Raising a lower bound with T1 and T2 operators, a few at a time: 4 electrons in 4 orbitals of thioformamide with its N–C bond stretched to 2.65 Å

Thioformamide (CH₃NS, SMILES NC=S), with its N–C bond stretched from 1.34 to 2.65 Å. Bond lengths in Å: C–S 1.63; N–H5 1.01. We keep 4 electrons in 4 localized RHF/6-31G* orbitals, and freeze the other 28. Filled in the mean field: 1 = σ(N–H5), 2 = σ(N–C). Empty: 3 = σ*(N–C–S), 4 = σ*(N–H5).

Let a_p and b_p remove an up and a down electron from orbital p, and E_pq = a_p†a_q + b_p†b_q. Then H = Σ h_pq E_pq + ½ Σ (pq|rs) (E_pq E_rs − δ_qr E_ps) is defined by these rounded integrals, with h_pq = h_qp and (pq|rs) = (qp|rs) = (rs|pq). Any others are set to zero. That can drop small repulsion integrals. With that and the rounding, this H is only a model of the active space. Energies are in millihartree.
h11 = −2329, h22 = −1561, h33 = −1245, h44 = −1230, h12 = 28, h13 = −40, h14 = −210, h23 = −330, h24 = −2, h34 = −9
(11|11) = 755, (11|22) = 397, (11|33) = 340, (11|44) = 669, (22|22) = 421, (22|33) = 407, (22|44) = 363, (33|33) = 442, (33|44) = 311, (44|44) = 665
(12|12) = 40, (13|13) = 25, (14|14) = 154, (23|23) = 155, (24|24) = 25, (34|34) = 16
(11|12) = −41, (11|14) = 77, (11|23) = 160, (11|24) = 23, (11|34) = −16, (22|12) = 24, (22|13) = 19, (22|14) = 66, (22|23) = 40, (22|24) = −20, (22|34) = −13, (33|12) = 26, (33|13) = 16, (33|14) = 67, (33|23) = −17, (33|24) = −23, (33|34) = −7, (44|12) = −50, (44|13) = −8, (44|14) = 18, (44|23) = 142, (44|24) = 28, (44|34) = −19
(12|13) = 29, (12|14) = 25, (12|24) = −2, (12|34) = 10, (13|14) = 13, (13|23) = 14, (13|24) = 6, (13|34) = 10, (14|23) = 49, (14|24) = −35, (14|34) = −18, (23|24) = −2, (23|34) = −21, (24|34) = 16

E₀ is the lowest energy of this finite-basis H for 4 electrons with total spin 0. ⟨H⟩ is linear in the moments γ_pq = ⟨E_pq⟩ and Γ(pq|rs) = ⟨E_pq E_rs⟩ − δ_qr γ_ps, the spin-free one- and two-electron reduced density matrices (RDMs). As H is real, we can take the state to be real, with γ_pq = γ_qp and Γ(pq|rs) = Γ(rs|pq) = Γ(qp|sr). Minimizing ⟨H⟩ over all values of the moments that meet a chosen set of necessary conditions is a semidefinite program, and gives a lower bound (the variational 2-RDM method, or bootstrap).

Our operators are the excitations E_pq, the triplet excitations M_pq = √6 b_p†a_q, the singlet pairs S_pq = b_q a_p + b_p a_q, the triplet pairs T_pq = √6 a_q a_p, the hole pairs S† and T†, and c_p = √2 a_p and c†. The square roots only clear fractions. Averaging a state over all directions of its spin leaves γ and Γ unchanged, so we always do so, for trial states too. Then γ and Γ determine the averages of our operators' products, through ⟨a_p†a_q⟩ = γ_pq/2, ⟨a_p†b_r†b_s a_q⟩ = [2Γ(pq|rs) + Γ(ps|rq)]/6 and ⟨a_p†a_r†a_s a_q⟩ = [Γ(pq|rs) − Γ(ps|rq)]/6, and the same with a and b exchanged.

The N-representability conditions that we impose are:
- Sum rules, two for the number of electrons and one for the total spin: Σ γ_pp = 4, Σ_r Γ(pq|rr) = 3γ_pq and Σ_r Γ(pr|rq) = 0.
- The square O†O has ⟨O†O⟩ ≥ 0 for every real combination O of the operators in a chosen basis, so that their moment matrix ⟨A†B⟩ is positive semidefinite. It has a block for each type of operator, and the constant 1 counts as type E. Complete blocks give the P (S, T), Q (S†, T†) and G (E, M) conditions.

For a cubic operator O, the three-body terms cancel in the anticommutator {O†, O} = O†O + OO†, which we take as its square. So ⟨{O†, O}⟩ ≥ 0 is one more condition on the same moments (Erdahl). Cubic operators in the basis get blocks of their own, with entries ⟨{A†, B}⟩. The blocks Ec and Ma hold the products E_pq c_r (spin 1/2) and M_pq a_r (spin 3/2), and if complete they give the T2 condition. Sc and Ta hold S_pq c_r (spin 1/2) and T_pq a_r (spin 3/2), and give T1. Not all are independent, as S_pq c_r + S_qr c_p + S_rp c_q = 0.

This H is small enough to diagonalize, so we do that first. To make a trial state, we take the main kets of the exact lowest state, and optimize and round their amplitudes. This trial state, which we don't normalize, gives an upper bound. In its kets, pq creates the singlet pair a_p†b_q† + a_q†b_p†, and pp creates a_p†b_p†.
ψ = 1000|11 22⟩ − 316|11 33⟩ − 76|22 44⟩ − 47|11 23⟩ + 29|12 33⟩ + 27|33 44⟩ − 20|11 34⟩ − 20|12 44⟩ − 15|14 23⟩ − 12|11 44⟩ − 12|22 33⟩ + 11|12 34⟩ − 11|13 22⟩ − 11|22 34⟩ − 10|11 24⟩ + 7|13 44⟩ + 5|24 33⟩ − 2|14 22⟩
Its energy is U ≈ −5163.606, and its correlation energy, counted from its first ket, is 68. The orbitals hold 1.98, 1.81, 0.19 and 0.02 electrons. By the gap we mean U minus the lower bound, and by a gain or loss a rise or fall of the lower bound. We also use E₀ to judge our progress and decide when to stop.

We start with every linear and quadratic operator in the basis. The bound is then −5164.742.

At each step we look for single operators or small groups that would rule out the current minimizer, and shortlist them, mainly by cheap estimates that use ψ. We try each candidate by solving again, and keep the one that raises the bound most per operator. Those that we show or work through are picked afterwards: the winner, and a sample that favours large gains and violations. Choices are made before rounding, and ties or very near ties are broken arbitrarily. Gains, losses and computed bounds follow from the rounded gaps, so a very small gain or loss shows as zero. Moments, matrix entries, weights and other diagnostics are each rounded from unrounded values, so they can disagree in the last digits, or show as zero when small. Numbers are computed in floating point unless they are called proved. Proved bounds are rounded outwards, and the windows between them come from the printed numbers, as do percentages. By the minimizer we mean the optimal moments, taken near their analytic centre if they aren't unique.

In tables, O combines the new operators, and perhaps some already in the basis, so that its square has a negative average at the minimizer.

Step 1. The gap is 1.136. We try 23 candidates, and show 7.
add | O | ⟨{O†, O}⟩ | in ψ | gain
M11a3, M11a4, M21a2, M21a3, M31a4 | M11a4 + M21a2 + 0.6 M11a3 − 0.6 M31a4 − 0.3 M21a3 | −0.013 | 0.0013 | 0.085
M12a4, M21a3, M21a4, M22a3, M31a4 | M21a4 − M22a3 − 0.6 M31a4 + 0.2 M12a4 − 0.2 M21a3 | −0.010 | 0.0088 | 0.384
M12a4, M21a3, M22a3 | M22a3 + 0.1 M21a3 − 0.06 M12a4 | −0.0015 | 0.0021 | 0.020
S13c4, S14c3, S22c3, S22c4, S33c2 | S13c4 − 0.8 S14c3 + 0.8 S33c2 + 0.7 S22c3 + 0.1 S22c4 | −0.012 | 0.0055 | 0.057
S13c4, S24c1 | S13c4 − 0.9 S24c1 | −0.0026 | 0.0028 | 0.022
S23c1, S24c1, S33c1, S33c2 | S24c1 − 0.6 S33c2 + 0.4 S23c1 − 0.15 S33c1 | −0.0056 | 0.00086 | 0.062
S23c1, S24c1, S33c1, S33c2, S44c1 | S24c1 − 0.7 S33c2 + 0.5 S23c1 + 0.4 S44c1 − 0.2 S33c1 | −0.0088 | 0.0011 | 0.114
We keep M12a4, M21a3, M21a4, M22a3 and M31a4.

The dual solution is a certificate: it writes ⟨H⟩ as the bound plus nonnegative terms, such as weighted squares. A term's slack is its value in ψ, so the slacks add up to the gap and show where the bound, or ψ, falls short. In a tight certificate, an operator's square can therefore have a large weight only if the operator nearly annihilates ψ. A certificate's split into squares isn't unique, so squares that we quote in different places can come from different splits.

Step 2. The gap is 0.752. We try 25 candidates, and show 11.
Terms with most slack, taking at most one from each block: the square of E23 − 0.62 E33 − 0.5 E22 + 1.1 + … with weight 138 has 0.20; the square of M22a3 − 0.85 M21a4 + 0.52 M31a4 + 0.16 M21a3 + … with weight 76 has 0.10; the square of M14 − 0.79 M33 − 0.75 M23 − 0.47 M24 + … with weight 16 has 0.09.
The minimizer has Γ(22|23) = −0.0853 (−0.0833 in ψ; coefficient 80 in ⟨H⟩, counting every term with this moment). For A = M21a2, B = M22a4, C = M21a3 and D = M41a2,
⟨{A†, A}⟩ = 3γ22 − Γ(11|22) − 2Γ(12|21) − 3Γ(22|22) = 0.0132
⟨{A†, B}⟩ = 2Γ(12|24) + Γ(14|22) = −0.0004, ⟨{B†, B}⟩ = 3γ22 − 3Γ(22|22) − Γ(22|44) − 2Γ(24|42) = 0.025
⟨{A†, C}⟩ = Γ(11|23) − Γ(12|31) − 3Γ(22|23) = 0.0837, ⟨{B†, C}⟩ = Γ(12|34) − Γ(14|32) = −0.064, ⟨{C†, C}⟩ = 3γ22 − 2Γ(11|22) + Γ(11|33) − Γ(12|21) − Γ(13|31) − 2Γ(22|33) − Γ(23|32) = 0.575
⟨{A†, D}⟩ = 3γ24 − 2Γ(11|24) − Γ(12|41) − 3Γ(22|24) = 0.07, ⟨{B†, D}⟩ = 3Γ(14|24) = 0.11, ⟨{C†, D}⟩ = −3Γ(23|24) = 0.10, ⟨{D†, D}⟩ = 3γ44 + Γ(11|22) − 2Γ(11|44) − Γ(12|21) − Γ(14|41) − 2Γ(22|44) − Γ(24|42) = 5.38
So O = A − 0.4B − 0.2C − 0.001D has ⟨{O†, O}⟩ = −0.0032, against 0.0017 in ψ.
Adding M21a2, M22a4 and M41a2 gains 0.233, and separately they gain 0.010, 0.106 and 0.120.
Other candidates:
add | O | ⟨{O†, O}⟩ | in ψ | gain
M11a2 | M11a2 + 0.6 M21a4 − 0.6 M31a4 − 0.1 M21a3 | −0.0028 | 0.0024 | 0.018
M11a3 | M22a3 + 0.7 M11a3 − 0.6 M21a4 + 0.1 M31a4 + 0.06 M21a3 | −0.00020 | 0.0015 | 0.001
M11a4 | M21a4 + 0.7 M11a4 − 0.3 M31a4 − 0.1 M21a3 | −0.00067 | 0.0010 | 0.012
M21a2, M22a4 | M21a2 − 0.4 M22a4 − 0.2 M21a3 | −0.0031 | 0.0017 | 0.135
M21a2, M22a4, M41a4 | M21a2 − 0.4 M22a4 − 0.3 M41a4 − 0.2 M21a3 | −0.0042 | 0.0016 | 0.138
M22a4 | M21a4 − 0.7 M22a4 − 0.6 M22a3 − 0.2 M21a3 | −0.0028 | 0.0022 | 0.106
M33a4, M41a2 | M21a4 − 0.7 M22a3 + 0.5 M33a4 − 0.14 M21a3 + 0.1 M12a4 − 0.02 M41a2 | −0.0046 | 0.0021 | 0.203
M41a2 | M21a4 − 0.7 M22a3 − 0.4 M31a4 − 0.1 M21a3 + 0.07 M12a4 − 0.03 M41a2 | −0.0024 | 0.0028 | 0.120
M42a4 | M21a4 − 0.7 M31a4 + 0.6 M42a4 − 0.07 M21a3 + 0.06 M12a4 | −0.00078 | 0.0032 | 0.010
S13c4, S22c4 | S13c4 + 0.05 S22c4 | −0.00061 | 0.0012 | 0.004
We keep M41a2, which takes two electrons from σ(N–H5) and σ(N–C) and puts one into σ*(N–H5).

Step 3. The gap is 0.632. We try 24 candidates, and show 7.
Slack in each block or other part of the certificate, leaving out any that rounds to zero: E 0.37, M 0.11, S 0.06, S† 0.03, T 0.01, T† 0.01, Ma 0.04.
The minimizer has Γ(11|23) = −0.1171 (−0.1139 in ψ; coefficient 320 in ⟨H⟩) and Γ(12|42) = 0.0003 (−0.0003 in ψ; coefficient −4 in ⟨H⟩). For A = M11a2, B = M21a4, C = M31a4 and D = M21a3,
⟨{A†, A}⟩ = 3γ11 − 3Γ(11|11) − Γ(11|22) − 2Γ(12|21) = 0.0036
⟨{A†, B}⟩ = −3Γ(12|42) = −0.0009, ⟨{B†, B}⟩ = 3γ22 − 2Γ(11|22) + Γ(11|44) − Γ(12|21) − Γ(14|41) − 2Γ(22|44) − Γ(24|42) = 0.0050
⟨{A†, C}⟩ = −Γ(12|43) − 2Γ(13|42) = 0.0033, ⟨{B†, C}⟩ = 3γ23 − 2Γ(11|23) − Γ(12|31) − 2Γ(23|44) − Γ(24|43) = 0.0013, ⟨{C†, C}⟩ = 3γ33 − 2Γ(11|33) + Γ(11|44) − Γ(13|31) − Γ(14|41) − 2Γ(33|44) − Γ(34|43) = 0.0091
⟨{A†, D}⟩ = −3Γ(12|32) = 0.027, ⟨{B†, D}⟩ = Γ(11|34) − Γ(13|41) − 2Γ(22|34) − Γ(23|42) = 0.027, ⟨{C†, D}⟩ = −3Γ(23|43) = −0.023, ⟨{D†, D}⟩ = 3γ22 − 2Γ(11|22) + Γ(11|33) − Γ(12|21) − Γ(13|31) − 2Γ(22|33) − Γ(23|32) = 0.57
So O = A + 0.7B − 0.6C − 0.1D has ⟨{O†, O}⟩ = −0.0032, against 0.0024 in ψ.
Adding M11a2 gains 0.021.
Other candidates:
add | O | ⟨{O†, O}⟩ | in ψ | gain
M21a2, M22a4 | M21a2 + 0.7 M21a4 − 0.7 M22a4 − 0.3 M21a3 | −0.0070 | 0.0048 | 0.113
M22a4 | M21a4 − 0.7 M22a4 − 0.6 M22a3 − 0.2 M21a3 | −0.0027 | 0.0022 | 0.090
M31a2 | M21a4 + 0.9 M22a3 + 0.42 M21a3 − 0.13 M31a2 | −0.0013 | 0.00075 | 0.020
M33a4 | M21a4 − 0.8 M22a3 + 0.6 M33a4 − 0.16 M21a3 + 0.1 M12a4 | −0.0029 | 0.0022 | 0.083
M42a4 | M21a4 − 0.9 M31a4 + 0.6 M42a4 − 0.5 M22a3 − 0.14 M21a3 + 0.1 M12a4 | −0.0020 | 0.0032 | 0.013
M43a4 | M43a4 − 0.9 M22a3 − 0.4 M31a4 + 0.1 M12a4 − 0.1 M21a3 − 0.02 M41a2 | −0.0013 | 0.0028 | 0.005
We keep M22a4, which takes two electrons from σ(N–C) and σ*(N–H5) and puts one into σ(N–C). The new certificate has M22a4 in the square of M21a4 − 0.99 M22a3 − 0.39 M31a4 − 0.2 M22a4 − 0.18 M21a3 + …, with weight 82, and its cross terms with M22a4 supply 6.0 of the coefficient 20 of Γ(12|34) in ⟨H⟩.

Step 4. The gap is 0.542. We try 25 candidates, and show 8.
Terms with most slack: the square of E23 − 0.45 E33 − 0.34 E22 + 0.78 + … with weight 149 has 0.18; the square of M14 − 0.51 M23 − 0.31 M24 − 0.27 M33 + … with weight 30 has 0.05.
The minimizer has Γ(12|34) = −0.031 (−0.026 in ψ; coefficient 20 in ⟨H⟩). For A = M11a4, B = M22a3, C = M12a4 and D = M41a2,
⟨{A†, A}⟩ = 3γ11 − 3Γ(11|11) − Γ(11|44) − 2Γ(14|41) = 0.00904
⟨{A†, B}⟩ = 0, ⟨{B†, B}⟩ = 3γ22 − 3Γ(22|22) − Γ(22|33) − 2Γ(23|32) = 0.0089
⟨{A†, C}⟩ = −3Γ(11|12) + Γ(12|44) − Γ(14|42) = 0.0601, ⟨{B†, C}⟩ = −2Γ(12|34) − Γ(14|32) = 0.0296, ⟨{C†, C}⟩ = 3γ11 − 2Γ(11|22) − 2Γ(11|44) − Γ(12|21) − Γ(14|41) + Γ(22|44) − Γ(24|42) = 0.585
⟨{A†, D}⟩ = −3Γ(14|24) = −0.1212, ⟨{B†, D}⟩ = 2Γ(13|24) + Γ(14|23) = −0.079, ⟨{C†, D}⟩ = 3Γ(14|14) = −0.453, ⟨{D†, D}⟩ = 3γ44 + Γ(11|22) − 2Γ(11|44) − Γ(12|21) − Γ(14|41) − 2Γ(22|44) − Γ(24|42) = 5.38
So O = A + 0.5B − 0.11C + 0.02D has ⟨{O†, O}⟩ = −0.00042, against 0.00062 in ψ.
Adding M11a4 gains 0.014.
Other candidates:
add | O | ⟨{O†, O}⟩ | in ψ | gain
M11a3 | M11a3 − M31a4 + 0.8 M22a4 + 0.2 M12a4 − 0.04 M41a2 | −0.0052 | 0.0072 | 0.040
M12a3, M21a2, M42a3 | M21a2 − 0.5 M22a4 + 0.4 M42a3 + 0.3 M12a3 − 0.2 M21a3 | −0.0048 | 0.0026 | 0.047
M12a3, M23a4 | M12a3 − 0.6 M22a4 + 0.03 M23a4 + 0.03 M41a2 | −0.0022 | 0.0012 | 0.048
M12a3, M23a4, M31a2, M33a4 | M12a3 − 0.7 M22a4 + 0.5 M33a4 + 0.06 M23a4 + 0.03 M41a2 − 0.02 M31a2 | −0.0040 | 0.0032 | 0.223
M21a2 | M21a2 − 0.4 M22a4 − 0.2 M21a3 | −0.0023 | 0.0017 | 0.023
M41a4 | M21a4 − 0.6 M22a3 − 0.4 M22a4 − 0.4 M41a4 − 0.15 M21a3 + 0.06 M12a4 | −0.00046 | 0.0014 | 0.006
M43a4 | M43a4 − 0.6 M31a4 + 0.4 M22a4 + 0.1 M12a4 − 0.02 M41a2 | −0.0030 | 0.0029 | 0.040
We keep M12a3, M23a4, M31a2 and M33a4. To see why M33a4 and M23a4 go together, note that (M33a4)†|11 23⟩ = (M23a4)†|11 22⟩. These kets have amplitudes −47 and 1000 in ψ, so they cancel in the adjoint of M33a4 + 0.047 M23a4. Its square averages to 0.0034 in ψ, against 0.015 for M33a4 alone. The new certificate has M23a4 in the square of M33a4 − 0.75 M22a4 − 0.47 M21a3 + 0.09 M23a4 + …, with weight 34, and its cross terms with M23a4 supply 13 of the coefficient 80 of Γ(22|23) in ⟨H⟩.

Step 5. The gap is 0.319. We try 22 candidates, and show 10.
Slack by part: E 0.125, M 0.059, S 0.038, S† 0.019, T 0.002, T† 0.002, Ma 0.074.
The minimizer has Γ(12|41) = 0.011 (0.015 in ψ; coefficient 50 in ⟨H⟩) and γ33 = 0.1916 (0.1904 in ψ). For A = S13c4, B = S23c1 and C = S33c2,
⟨{A†, A}⟩ = 4 − 2γ11 − 2γ33 − 2γ44 + 2Γ(11|33) + Γ(11|44) + 2Γ(13|31) + Γ(33|44) = 0.00209
⟨{A†, B}⟩ = γ24 + Γ(12|41) − Γ(23|34) − Γ(24|33) = −0.00722, ⟨{B†, B}⟩ = 4 − 2γ11 − 2γ22 − 2γ33 + Γ(11|22) + Γ(11|33) + 2Γ(22|33) + 2Γ(23|32) = 0.0249
⟨{A†, C}⟩ = 2Γ(13|42) = 0.00200, ⟨{B†, C}⟩ = 2γ13 + 2Γ(12|23) − 2Γ(13|33) = −0.0117, ⟨{C†, C}⟩ = 8 − 4γ22 − 8γ33 + 4Γ(22|33) + 4Γ(33|33) = 0.0127
So O = A + 0.4B + 0.2C has ⟨{O†, O}⟩ = −0.00027, against 0.00070 in ψ.
Adding S13c4, S23c1 and S33c2 gains 0.002, though none of them helps alone.
Other candidates:
add | O | ⟨{O†, O}⟩ | in ψ | gain
M11a3 | M22a3 + 0.7 M11a3 − 0.3 M22a4 + 0.02 M23a4 | −0.00032 | 0.00025 | 0.025
M13a4 | M33a4 − 0.17 M21a3 + 0.05 M23a4 + 0.04 M31a2 + 0.02 M13a4 | −0.00084 | 0.00088 | 0.053
M31a3 | M21a4 + 0.86 M22a3 + 0.35 M21a3 + 0.3 M31a3 − 0.09 M31a2 − 0.01 M41a2 | −0.00022 | 0.00070 | 0.009
M32a3 | M33a4 − 0.9 M32a3 + 0.03 M23a4 | −0.0020 | 0.0011 | 0.061
M41a3 | M33a4 − 0.18 M21a3 + 0.05 M23a4 + 0.04 M31a2 − 0.04 M41a3 | −0.00052 | 0.00064 | 0.055
M42a3 | M33a4 + 0.5 M22a3 + 0.4 M42a3 + 0.06 M23a4 | −0.0014 | 0.00061 | 0.035
M42a4 | M33a4 + 0.4 M42a4 − 0.06 M21a3 + 0.04 M23a4 | −0.0010 | 0.00081 | 0.053
M43a4 | M43a4 + 0.4 M22a3 − 0.4 M22a4 + 0.03 M23a4 | −0.00072 | 0.00035 | 0.025
S13c4, S22c4, S23c1 | S13c4 + 0.2 S23c1 + 0.03 S22c4 | −0.00060 | 0.00051 | 0.010
We keep M32a3, which takes two electrons from σ(N–C) and σ*(N–C–S) and puts one into σ*(N–C–S). The new certificate has M32a3 in the square of M22a3 − 0.8 M33a4 − 0.52 M22a4 + 0.42 M32a3 − 0.31 M12a3 + …, with weight 75, and its cross terms with M32a3 supply −59 of the coefficient −80 of γ13 in ⟨H⟩.

Step 6. The gap is 0.258. We try 16 candidates, and show 8.
Terms with most slack: the square of E14 + 0.18 E23 + 0.1 E32 + 0.08 E41 + … with weight 501 has 0.08; the square of M22a4 − 0.46 M12a3 + 0.45 M21a4 + 0.4 M21a3 + … with weight 54 has 0.043.
(a) The minimizer has Γ(22|23) = −0.0866 (−0.0833 in ψ; coefficient 80 in ⟨H⟩). For A = M21a2, B = M22a4, C = M21a4 and D = M21a3,
⟨{A†, A}⟩ = 3γ22 − Γ(11|22) − 2Γ(12|21) − 3Γ(22|22) = 0.0150
⟨{A†, B}⟩ = 2Γ(12|24) + Γ(14|22) = −0.0002, ⟨{B†, B}⟩ = 3γ22 − 3Γ(22|22) − Γ(22|44) − 2Γ(24|42) = 0.0267
⟨{A†, C}⟩ = Γ(11|24) − Γ(12|41) − 3Γ(22|24) = 0.0059, ⟨{B†, C}⟩ = −3Γ(12|22) + Γ(12|44) − Γ(14|42) = 0.0054, ⟨{C†, C}⟩ = 3γ22 − 2Γ(11|22) + Γ(11|44) − Γ(12|21) − Γ(14|41) − 2Γ(22|44) − Γ(24|42) = 0.0054
⟨{A†, D}⟩ = Γ(11|23) − Γ(12|31) − 3Γ(22|23) = 0.0863, ⟨{B†, D}⟩ = Γ(12|34) − Γ(14|32) = −0.0565, ⟨{C†, D}⟩ = Γ(11|34) − Γ(13|41) − 2Γ(22|34) − Γ(23|42) = 0.0290, ⟨{D†, D}⟩ = 3γ22 − 2Γ(11|22) + Γ(11|33) − Γ(12|21) − Γ(13|31) − 2Γ(22|33) − Γ(23|32) = 0.577
So O = A − 0.6B + 0.5C − 0.23D has ⟨{O†, O}⟩ = −0.0026, against 0.0025 in ψ.
Adding M21a2 gains 0.083.
(b) The minimizer has Γ(33|33) = 0.1844 (0.1834 in ψ) and Γ(34|43) = 0.0010 (0.0001 in ψ; coefficient 16 in ⟨H⟩). For A = M33a4, B = M22a3 and C = M32a4,
⟨{A†, A}⟩ = 3γ33 − 3Γ(33|33) − Γ(33|44) − 2Γ(34|43) = 0.01543
⟨{A†, B}⟩ = Γ(22|34) + 2Γ(23|42) = −0.00152, ⟨{B†, B}⟩ = 3γ22 − 3Γ(22|22) − Γ(22|33) − 2Γ(23|32) = 0.0087
⟨{A†, C}⟩ = −3Γ(23|33) + Γ(23|44) − Γ(24|43) = −0.08806, ⟨{B†, C}⟩ = −3Γ(23|43) = −0.0189, ⟨{C†, C}⟩ = 3γ33 − 2Γ(22|33) + Γ(22|44) − Γ(23|32) − Γ(24|42) − 2Γ(33|44) − Γ(34|43) = 0.582
So O = A + 0.5B + 0.17C has ⟨{O†, O}⟩ = −0.00025, against 0.0013 in ψ.
Adding M32a4 gains 0.015.
Gains from other candidates: M11a2 → 0.041; M11a3 → 0.018; M31a3 → 0.016; M41a4 → 0.030; M42a4 → 0.041; S12c3, S22c4 and S24c3 → 0.001.
We keep M21a2, which takes two electrons from σ(N–H5) and σ(N–C) and puts one into σ(N–C). Note that M21a2|11 23⟩ = −M31a2|11 22⟩. These kets have amplitudes −47 and 1000 in ψ, so they cancel in M21a2 − 0.047 M31a2. Its square averages to 0.0031 in ψ, against 0.015 for M21a2 alone. The new certificate has M21a2 in the square of M21a2 − 0.72 M33a4 − 0.72 M22a3 − 0.06 M31a2 + …, with weight 33.

Step 7. The gap is 0.175. We try 17 candidates, and show 7.
Slack by part: E 0.071, M 0.028, S 0.032, S† 0.015, Ma 0.029.
Terms with most slack: the square of E14 + 0.16 E23 − 0.11 E24 + 0.09 E32 + … with weight 529 has 0.071; the square of M14 + 0.94 M23 + 0.75 M13 − 0.64 M22 + … with weight 13 has 0.027; the square of S33 − 0.66 S34 + 0.3 S22 + 0.18 S44 + … with weight 50 has 0.023.
add | O | ⟨{O†, O}⟩ | in ψ | gain
M11a2 | M21a4 + 0.7 M11a2 − 0.4 M31a4 + 0.04 M12a4 − 0.03 M31a2 − 0.01 M41a2 | −0.0012 | 0.00059 | 0.024
M11a3 | M11a3 + 0.9 M21a2 − 0.5 M31a4 − 0.24 M21a3 + 0.1 M12a4 − 0.02 M41a2 | −0.0011 | 0.00051 | 0.036
M13a4 | M33a4 − 0.2 M32a3 − 0.16 M21a3 + 0.043 M23a4 + 0.037 M31a2 + 0.01 M13a4 | −0.000074 | 0.00023 | 0.012
M32a4 | M21a4 − 0.5 M22a3 − 0.06 M32a4 + 0.053 M12a4 − 0.033 M31a2 − 0.013 M41a2 | −0.000044 | 0.00019 | 0.009
M42a3 | M33a4 + 0.7 M22a3 + 0.7 M42a3 + 0.6 M32a3 + 0.077 M23a4 − 0.04 M21a2 | −0.00011 | 0.00065 | 0.014
M42a4 | M21a4 + M32a3 + 0.7 M42a4 − 0.4 M31a4 + 0.05 M12a4 − 0.03 M31a2 | −0.00093 | 0.0011 | 0.024
M43a4 | M43a4 + 0.6 M32a3 − 0.5 M33a4 + 0.05 M12a4 − 0.01 M41a2 | −0.00052 | 0.00012 | 0.036
We keep M11a3, which takes two electrons from σ(N–H5) and σ*(N–C–S) and puts one into σ(N–H5). Note that (M11a3)†|14 23⟩ = −(M12a4)†|11 33⟩ and (M11a3)†|12 34⟩ = (M12a4)†|11 33⟩. In ψ, |14 23⟩, |12 34⟩ and |11 33⟩ have amplitudes −15, 11 and −316, so they cancel in the adjoint of M11a3 + 0.082 M12a4. Its square averages to 0.0089 in ψ, against 0.014 for M11a3 alone. The new certificate has M11a3 in the square of M11a3 + 0.41 M22a4 + 0.22 M21a2 + 0.2 M12a3 + 0.13 M12a4 − 0.09 M21a3 + …, with weight 125, and its cross terms with M11a3 supply all of the coefficient −82 of Γ(11|12) in ⟨H⟩.

Step 8. The gap is 0.139. We try 12 candidates.
As a check, we then solve for each operator not yet in block Ma, with these gains: M11a2 → 0.018; M11a4 → 0.000; M13a4 → 0.024; M31a3 → 0.004; M32a4 → 0.005; M41a3 → 0.004; M41a4 → 0.004; M42a3 → 0.017; M42a4 → 0.018; M43a4 → 0.000.
The best of these is also the best of our candidates. We keep M13a4, which takes two electrons from σ*(N–C–S) and σ*(N–H5) and puts one into σ(N–H5).

Step 9. The gap is 0.115. We try 14 candidates, and show 6.
Slack by part: E 0.049, M 0.037, S 0.019, S† 0.002, Ma 0.008.
Terms with most slack: the square of E14 + 0.24 E23 − 0.14 E24 + 0.11 E32 + … with weight 308 has 0.048; the square of M14 − 0.61 M23 − 0.36 M13 + 0.19 M32 + … with weight 58 has 0.031; the square of S44 − 0.93 S33 − 0.27 S22 + 0.25 S23 + … with weight 32 has 0.014.
add | O | ⟨{O†, O}⟩ | in ψ | gain
M11a2 | M12a3 + 0.7 M11a2 + 0.7 M21a4 + 0.24 M21a3 + 0.08 M12a4 − 0.08 M31a2 | −0.00087 | 0.00081 | 0.015
M11a2, M41a3, M42a4 | M11a2 + 0.6 M21a4 − 0.5 M21a2 + 0.1 M42a4 + 0.05 M41a3 − 0.01 M13a4 | −0.00047 | 0.00028 | 0.031
M41a3 | M33a4 + 0.4 M22a3 + 0.2 M22a4 + 0.044 M23a4 − 0.02 M41a3 + 0.01 M13a4 | −0.00011 | 0.000080 | 0.013
M41a4 | M32a3 − 0.64 M41a4 − 0.16 M11a3 − 0.15 M21a2 + 0.03 M23a4 + 0.018 M13a4 | −0.000062 | 0.00015 | 0.009
M42a3 | M33a4 + 0.6 M21a4 − 0.4 M11a3 + 0.4 M42a3 + 0.05 M23a4 − 0.015 M31a2 | −0.00041 | 0.00027 | 0.014
M42a4 | M32a3 + 0.8 M42a4 + 0.6 M22a4 + 0.6 M33a4 + 0.5 M12a3 + 0.1 M12a4 | −0.00057 | 0.00041 | 0.015
We keep M11a2, which takes two electrons from σ(N–H5) and σ(N–C) and puts one into σ(N–H5). The new certificate has M11a2 in the square of M22a3 + 0.61 M33a4 + 0.55 M11a2 + 0.52 M11a3 + …, with weight 24, and its cross terms with M11a2 supply 25 of the coefficient 58 of Γ(12|31) in ⟨H⟩.

Step 10. The gap is 0.100. We try 6 candidates, and show 3.
add | O | ⟨{O†, O}⟩ | in ψ | gain
M41a3 | M11a2 − 0.7 M33a4 + 0.06 M41a3 − 0.034 M23a4 − 0.02 M13a4 | −0.00021 | 0.000090 | 0.016
M41a4 | M33a4 − 0.8 M11a2 − 0.8 M41a4 − 0.25 M11a3 + 0.06 M23a4 + 0.032 M13a4 | −0.00025 | 0.00052 | 0.015
M42a3 | M33a4 + 0.3 M42a3 − 0.18 M21a3 + 0.05 M23a4 + 0.04 M31a2 + 0.006 M13a4 | −0.00026 | 0.00020 | 0.007
We keep M41a3, which takes two electrons from σ(N–H5) and σ*(N–C–S) and puts one into σ*(N–H5). Note that M11a2|14 23⟩ = −M41a3|11 33⟩. These kets have amplitudes −15 and −316 in ψ, so they cancel in M11a2 + 0.047 M41a3. Its square averages to 0.0016 in ψ, against 0.0034 for M11a2 alone.

With 17 operators added, the bound is −5163.690 and the gap is 0.084. We stop here, because little is left to gain in this way.

Gains from completing one block: Ec → 0.068; Ma → 0.013; Sc → 0.013; Ta → 0.000.
Completing every cubic block would leave a gap of 0.016.

A cheaper search takes the candidate with the highest score per operator at each step, without trying the others. Let −v be the lowest eigenvalue that the candidate's block would have at the minimizer, and s the average in ψ of that eigenvector's square. To offset the factors √6, we divide the violations in blocks Ma and Ta by 1.5 before comparing them. From the same start, each score picks up to 13 operators, and stops sooner if it finds no candidate that fits. These are its picks, and the gap after each:
By the violation v: S14c2, S24c1, S33c1 and S33c2 → 1.099; S13c4 → 0.975; S11c3, S22c3 and S22c4 → 0.659; S23c1 → 0.626; S44c3 → 0.455; S33c4 → 0.342; S24c3 → 0.313; S23c4 → 0.199.
By the relative violation v/(v + s): S23c4 and S24c1 → 1.122; S22c3 → 1.107; S12c4 → 1.090; S13c2 → 1.070; S34c1 → 1.058; S34c2 → 1.047; S11c2 → 1.027; S22c1 → 0.816; S12c3 → 0.733; S44c1 → 0.684; S13c4 → 0.627; S22c4 → 0.406.
By their product v²/(v + s): S14c2, S24c1, S33c1 and S33c2 → 1.099; S13c4 → 0.975; S11c3, S22c3 and S22c4 → 0.659; S23c1 → 0.626; S44c3 → 0.455; S33c4 → 0.342; S24c3 → 0.313; S23c4 → 0.199.
The search above, which also tried larger groups, left 0.175 after 13 operators.

The sum-of-squares certificate for the conditions that we chose, rounded to rational numbers and verified in exact arithmetic, proves E₀ ≥ −5163.691. These are some of its main squares:
weight | operator | slack
61 | S33 + 0.3 S22 − 0.2 S34 − 0.2 S23 + … | 0.013
41 | S22† + 0.89 S12† + 0.33 S33† + 0.3 S23† + … | 0.011
132 | M11a3 − 0.44 M12a3 + 0.35 M21a4 + 0.3 M22a4 + … | 0.002
93 | M22a3 − 0.67 M12a3 + 0.4 M22a4 + 0.38 M32a3 + … | 0.001
77 | M11a2 + 0.7 M21a2 − 0.55 M32a3 − 0.3 M33a4 + … | 0.001
61 | M21a4 + 0.45 M33a4 − 0.32 M32a3 − 0.27 M31a4 + … | 0.0003
Since M21a4 takes an electron from the nearly empty σ*(N–H5), and its adjoint puts an electron into the nearly full σ(N–H5), both nearly annihilate ψ, and its square averages to only 0.0053 there.

With the trial state, we have proved −5163.691 ≤ E₀ ≤ −5163.606, a window of 0.085, or 0.13% of ψ's correlation energy. Our earlier diagonalization gave E₀ ≈ −5163.622, so the lower bound is off by 0.069 and the upper by 0.016.